Five strictly correlated electrons in a dome-shaped cloud

In continuous three-dimensional space, five electrons have a density ρ ∝ (1 − r²/4) for r < 2. Pairs at distance d repel with w = 1/d. V is the least mean repulsion of any plan, a joint distribution of the 5 positions with density ρ.

Bounds on V and on integrals are rounded outwards (lower ones down, upper ones up), and percentages come from the printed numbers unless stated otherwise. The tangent's constant term is rounded down.

For a closed-form bound, project each position stereographically to a unit vector X in four dimensions, with r = 1.3 on the equator. Then 1/d = cc′/|X − X′| for c² = 2.6/(1.69 + r²). By its tangent in |X − X′|² near 1.55², 1/|X − X′| is at least 0.6991 + 0.2685 X·X′. The pair sums are squares of Σc and ΣcX less self-terms, and a mean square is at least the squared mean. With ∫ρc ≥ 4.501, ∫ρc² ≤ 4.137 and |∫ρcX| ≥ 0.54, this gives V ≥ ½[0.6991(4.501² − 4.137) + 0.2685(0.54² − 4.137)] ≥ 5.11.

Upper bounds. The mean number N(r) within r is 1, 2, … at r = 0.900, 1.17, 1.39, 1.61. Cut ρ into 2000 thin shells of equal weight, deal them into 400 equally likely configurations, optimize each one's angles and rotate it at random. Placing electrons at N(r) = t, 1 + t, 2 + t, … for 0 < t < 1 gives V ≤ 5.2111, the zigzag t, 2 − t, 2 + t, 4 − t, 4 + t gives 5.1846, and annealing the deal gives 5.1775 (3 s).

Lower bounds. Suppose w ≥ g = u(r) + u(r′) + Σ_{l≤L} K_l(r, r′) P_l(cos θ) at all radii and mutual angles θ, where each kernel K_l is positive semidefinite. Summed over all pairs and self-pairs, its term is a sum of squared multipole moments, which average at least those of ρ (zero for l > 0). So V ≥ 4∫ρu + ½∬ρρK₀ − ½Σ∫ρK_l(r, r). A semidefinite program finds g in 16 radial splines, and interval arithmetic checks it everywhere, lowering it slightly where needed. Gaps to the best plan are relative to its repulsion:
L | unknowns | V ≥ | gap | time | g at r = r′ = 1.3
0 | 136 | 4.1564 | 20% | 5 s | 0.385
1 | 272 | 5.1233 | 1.0% | 5 s | 0.535 + 0.196 cos θ
2 | 408 | 5.1707 | 0.13% | 5 s | 0.572 + 0.247 cos θ + 0.060 P₂
3 | 544 | no gain | 0.13% | 6 s | 0.572 + 0.248 cos θ + 0.060 P₂
4 | 680 | no gain | 0.13% | 7 s | 0.572 + 0.248 cos θ + 0.060 P₂
Terms of g under 0.0005 in size are left out.

So 5.1707 ≤ V ≤ 5.1775. What follows is uncertified. In the best plan, multipole fluctuations account for 21% of the unrounded gap (l = 2). The rest is any other l, w − g on the plan's pairs, and discretization.

The bound's derivative approximates the Kantorovich potential v = δV/δρ; a trap −v would balance the repulsion. The last three columns are averages over the best plan, for an electron at r and for the count within r:
r | N(r) | ρ | v − v(1.8) | r² × outward force | distance to nearest neighbour | count's variance
0.51 | 0.20 | 0.35 | 1.09 | 0.18 | 1.6 | 0.16
0.75 | 0.60 | 0.32 | 0.897 | 0.48 | 1.6 | 0.24
0.92 | 1.06 | 0.29 | 0.748 | 0.75 | 1.6 | 0.35
1.1 | 1.70 | 0.26 | 0.586 | 1.06 | 1.8 | 0.39
1.2 | 2.12 | 0.24 | 0.496 | 1.25 | 1.6 | 0.52
1.3 | 2.56 | 0.22 | 0.408 | 1.45 | 1.6 | 0.40
1.4 | 3.03 | 0.19 | 0.321 | 1.73 | 1.6 | 0.09
1.5 | 3.49 | 0.16 | 0.236 | 1.93 | 1.7 | 0.44
1.6 | 3.94 | 0.13 | 0.154 | 2.10 | 1.7 | 0.27
1.7 | 4.35 | 0.10 | 0.0754 | 2.26 | 1.8 | 0.23
1.8 | 4.68 | 0.071 | 0 | 2.41 | 1.7 | 0.22

How closely the rounded series for g follow w at r = r′ = 1.3:
θ | w | L = 1 | L = 2
15° | 2.947 | 0.724 | 0.865
30° | 1.486 | 0.705 | 0.823
45° | 1.005 | 0.674 | 0.762
60° | 0.769 | 0.633 | 0.688
75° | 0.632 | 0.586 | 0.612
90° | 0.544 | 0.535 | 0.542
105° | 0.485 | 0.484 | 0.484
120° | 0.444 | 0.437 | 0.441
150° | 0.398 | 0.365 | 0.396
180° | 0.385 | 0.339 | 0.385

Each program's dual is a relaxed pair distribution. In any plan 5 + 2⟨Σ_{i<j} P_l(cos θ)⟩ is a mean square, but these distributions need to keep it nonnegative only for l ≤ L:
l | L = 1 | L = 2 | plan
1 | 0.1 | 0.1 | 0.1
2 | −3.0 | 0.2 | 0.4
3 | 11 | 5 | 7
4 | 8 | 12 | 8
5 | −1.1 | −0.9 | 3
6 | 5 | 6 | 4

Some of the plan's configurations, as radii and angles from the outermost, with their repulsion before rounding:
1.9 at 0°, 1.5 at 140°, 1.3 at 106°, 1.3 at 99°, 0.41 at 55°: repulsion 5.07
1.8 at 0°, 1.5 at 139°, 1.4 at 112°, 1.0 at 88°, 0.59 at 73°: repulsion 5.15
1.8 at 0°, 1.5 at 142°, 1.3 at 110°, 0.91 at 85°, 0.70 at 78°: repulsion 5.17
1.8 at 0°, 1.5 at 162°, 1.3 at 99°, 0.90 at 86°, 0.79 at 83°: repulsion 5.19
1.9 at 0°, 1.4 at 128°, 1.4 at 123°, 0.87 at 82°, 0.73 at 78°: repulsion 5.19